Casimir inequalities for the spin-3/2 Heisenberg J₁–J₄ chain

Each site n ∈ ℤ has a spin Sₙ of length 3/2 (ħ = 1), and

H = Σₙ [Sₙ·Sₙ₊₁ − 2 Sₙ·Sₙ₊₄].

Bound the ground-state energy per site, e, in exact rationals by adding angular momenta.

Bounds are rounded outwards (lower ones down, upper ones up). The gap and percentages come from the printed bounds.

Averaged over n, let x = ⟨Sₙ·Sₙ₊₁⟩ and y = ⟨Sₙ·Sₙ₊₄⟩, so that e = x − 2y. A block here is two groups of spins, with one coupling inside each and one between them. The pairs in a group of total length A add up to [A(A + 1) − Σs(s + 1)]/2, and groups of lengths A ≥ B have a scalar product in [−B(A + 1), AB]. A block's lowest level is a linear inequality on the means, and a linear program combines these.

Single bonds give x ≥ −15/4 and y ≤ 9/4, so e ≥ −15/4 − 9/2 = −33/4 = −8.25.

Blocks of three spins:
- S₂·(S₁ + S₃) ≥ −3/2×(3 + 1), so x ≥ −3 (the last optimum had −15/4).
Then e = x − 2y ≥ −3 − 9/2 = −15/2 = −7.5. An optimal point is x = −3, y = 9/4. Such blocks of four, five or six gain nothing in x and y alone.

All two-group blocks of up to six among nine consecutive spins, with 8 unknowns, stay at −15/2.

From above, take products of blocks in which two groups at full length are coupled to their least total spin. The projection theorem gives the moments, and a bond between blocks has their product. Periods of 1, 2, 3, 4 and 6 sites were searched.
- Single spins, repeated every two sites: point S₁ up and S₂ down. Then x = −9/4 and y = 9/4, so e ≤ −27/4 = −6.75.
- Pairs: nothing lower was found.
- Up to four spins: nothing lower was found.

Numerically, locally translation-invariant density matrices on 5 spins certify e ≥ −7.289 (0.4 s), and a matrix-product state of bond dimension 32 certifies e ≤ −6.964 (1 s). The gap between the rational bounds −15/2 and −27/4 is 0.750, about 11% of |e| ≈ 6.964.

The matrix-product state has x = −2.558 and y = 2.203 (uncertified). Its excess over −15/2, which includes its own error, is the sum of each inequality's slack times its multiplier:

inequality | slack | multiplier | product
x ≥ −3 | 0.442 | 1 | 0.442
y ≤ 9/4 | 0.047 | 2 | 0.094

These products, from the rounded means, add up to 0.536.